Two bosons and an impurity in a one-dimensional trap

Two identical bosons A of mass 1 and an atom B of mass 3 move on a continuous line, each in a harmonic trap with ħ = ω = 1. Pairs repel by gδ(x − x′), with g(AA) = 0 and g(AB) = 3. E is the lowest level of odd parity of the internal motion, without the centre of mass's ½.

Bounds are rounded outwards (lower ones down, upper ones up). Gaps come from the printed numbers.

In mass-scaled coordinates this is a plane oscillator, where a pair of reduced mass μ makes a δ line of strength γ = g√μ: 3√(3/4) = 2.5981 for AB. Each ordering fills a wedge of angle φ, with cos²φ = (1/2) × (3/4)/1² = 3/8 (52.24°) for AAB and cos²φ = (3/4) × (3/4)/3² = 1/16 (75.52°) for ABA. Free levels are 2, 4, 4, 6, 6, 6, 8, 8, …, and hard cores on all three pairs give 1 + 180°/52.24° in AAB, so 2 ≤ E ≤ 4.446.

In the free state with (1, 0) quanta along and across AA, √π V = 2 × 2.5981 × 3/8 ≈ 1.949, so first order estimates 2 + 1.949/√π = 3.100.

Weinstein weakens each line by letting it act on only n Hermite modes. With G their free resolvent, each negative eigenvalue of 1/γ + G(ε) is a level lifted above ε. Take ε = 2.46 and the mode x exp(−x²/2), which leaves 0.96 for the motion across. On one line G = Γ(−0.23)/2Γ(0.27) = −0.78024. Between lines whose directions differ by θ, √π G = Σⱼ C(2j, j) 4⁻ʲ cos²ʲ⁻¹θ (cos²θ − 2j sin²θ)/(2j + 2 − ε):
AB and the other AB, θ = 180° − 75.52°: −√(1/16) × [−1/0.46 − (29/32)/1.54 − (177/2048)/3.54 − 0.00679/5.54 − 0.000497/7.54 + …], so the whole series gives G = 0.39325.
On the normalized sum of the AB modes, 1/γ + G = 0.38490 − 0.78024 + 0.39325 ≈ −0.0021. Of one free level under 2.46, none can stay, so E ≥ 2.46. At 2.51, 0.099 lifts zero of one, too few.

Rayleigh–Ritz with polynomials in each wedge's polar coordinates gives upper bounds. Gaps are relative to the shift from 2, about 0.463.
n | trial functions | lower | upper | gap | time
1 | 4 | 2.460 | 2.550 | 19% | 40 ms
2 | 12 | 2.4626 | 2.4649 | 0.50% | 40 ms
4 | 40 | 2.462977 | 2.463069 | 0.020% | 50 ms
8 | 84 | 2.463035 | 2.463051 | 0.0035% | 60 ms
16 | 180 | 2.4630472 | 2.4630501 | 0.00063% | 90 ms
32 | 288 | 2.46304950 | 2.46305005 | 0.00012% | 0.19 s
So 2.46304950 ≤ E ≤ 2.46305005.

The same methods enclose the other low levels of this symmetry.
level | free | bounds (lower at n = 8) | all cores hard
second | 4 | [4.414210, 4.414253] | 1 + 360°/75.52° ≈ 5.767 in ABA
third | 4 | [5.013646, 5.013647] | 3 + 180°/52.24° ≈ 6.446 in AAB
fourth | 6 | [6.029643, 6.029644] | 3 + 360°/75.52° ≈ 7.767 in ABA
fifth | 6 | [6.379870, 6.379956] | 1 + 360°/52.24° ≈ 7.891 in AAB
sixth | 6 | [6.958804, 6.958806] | 5 + 180°/52.24° ≈ 8.446 in AAB

Scaling all couplings:
g(AB) | lower at n = 16 | upper
0.3 | 2.0979531 | 2.0979533
1.5 | 2.3317430 | 2.3317438
6 | 2.5697632 | 2.5697707
30 | 2.687714 | 2.687741